A quadrilateral in the magnetic field B = 12

The vertices are (0, 0), (1, 0), (2, 1) and (0, 1). Bound the lowest eigenvalue λ₁ of the continuum (−i∇ − A)², with curl A = B and hard walls.

Bounds, including that on |A|, are rounded outwards (lower ones down, upper ones up). Percentages come from the printed bounds.

The flux is 12×1.5/2π = 2.86 quanta. Take A = B(−0.8y + 0.4, 0.2x − 0.2).

corner | A/B | squared
(0, 0) | (0.4, −0.2) | 0.2
(1, 0) | (0.4, 0) | 0.16
(2, 1) | (−0.4, 0.2) | 0.2
(0, 1) | (−0.4, −0.2) | 0.2

So |A| ≤ 0.448B, and by the triangle inequality no √λₙ moves faster than 0.448 per unit of B. If the bound so carried for level n exceeds Ritz value n − 1, Lehmann–Goerisch restores tight lower bounds below n. Each step thus spends at least one level. At B = 0, where Lehmann–Goerisch starts the chain from Liu's bound on a higher level, 15.197 ≤ λ₁ ≤ 15.198. Each row carries one bound to the next field, checks it against the Ritz value below it, and encloses λ₁ there.

at the old B | new B | carried bound | Ritz | λ₁
λ₂₀ ≥ 208.4 | 0.4 | (√208.4 − 0.1792)² ≥ 203.2 | λ₁₉ ≤ 201.7 | 15.20 to 15.21
λ₁₉ ≥ 200.6 | 0.5 | (√200.6 − 0.0448)² ≥ 199.3 | λ₁₈ ≤ 197.2 | 15.20 to 15.21
λ₁₈ ≥ 196.2 | 1.4 | (√196.2 − 0.4032)² ≥ 185.0 | λ₁₇ ≤ 184.1 | 15.23 to 15.24
λ₁₇ ≥ 182.4 | 2.4 | (√182.4 − 0.448)² ≥ 170.4 | λ₁₆ ≤ 169.6 | 15.31 to 15.32
λ₁₅ ≥ 165.7 | 2.7 | (√165.7 − 0.1344)² ≥ 162.2 | λ₁₄ ≤ 160.6 | 15.34 to 15.35
λ₁₄ ≥ 160.0 | 3.6 | (√160.0 − 0.4032)² ≥ 149.9 | λ₁₃ ≤ 148.9 | 15.46 to 15.47
λ₁₃ ≥ 148.3 | 4.7 | (√148.3 − 0.4928)² ≥ 136.5 | λ₁₂ ≤ 135.9 | 15.65 to 15.66
λ₁₂ ≥ 135.3 | 5.8 | (√135.3 − 0.4928)² ≥ 124.0 | λ₁₁ ≤ 123.2 | 15.89 to 15.90
λ₁₁ ≥ 122.8 | 6.6 | (√122.8 − 0.3584)² ≥ 114.9 | λ₁₀ ≤ 113.8 | 16.09 to 16.10
λ₁₀ ≥ 113.5 | 7.4 | (√113.5 − 0.3584)² ≥ 105.9 | λ₉ ≤ 105.4 | 16.32 to 16.33
λ₉ ≥ 105.1 | 8 | (√105.1 − 0.2688)² ≥ 99.66 | λ₈ ≤ 99.18 | 16.50 to 16.51
λ₈ ≥ 98.98 | 9.7 | (√98.98 − 0.7616)² ≥ 84.40 | λ₇ ≤ 83.62 | 17.11 to 17.12
λ₇ ≥ 83.52 | 10.5 | (√83.52 − 0.3584)² ≥ 77.09 | λ₆ ≤ 76.58 | 17.43 to 17.44
λ₆ ≥ 76.54 | 12 | (√76.54 − 0.672)² ≥ 65.23 | λ₅ ≤ 60.07 | 18.0977 to 18.0979

After 14 steps with 726 quintic functions (2.8 s), 18.0977 ≤ λ₁ ≤ 18.0979, a width of 0.0069% of the magnetic shift, which is about 18.0979 − 15.197 = 2.9009. Also 28.31 ≤ λ₂ ≤ 28.32 and 42.27 ≤ λ₃ ≤ 42.28. The Landau bound λ₁ ≥ B reaches 66% of λ₁, and the diamagnetic bound, which is the field-free 15.197, reaches 84%. Uncertified, the field-free state has the position covariance C ≈ [0.0668, 0.0052; 0.0052, 0.0320], so its shift B² det C/tr C ≈ 3.08 in the best linear gauge is 1.06 times the true one.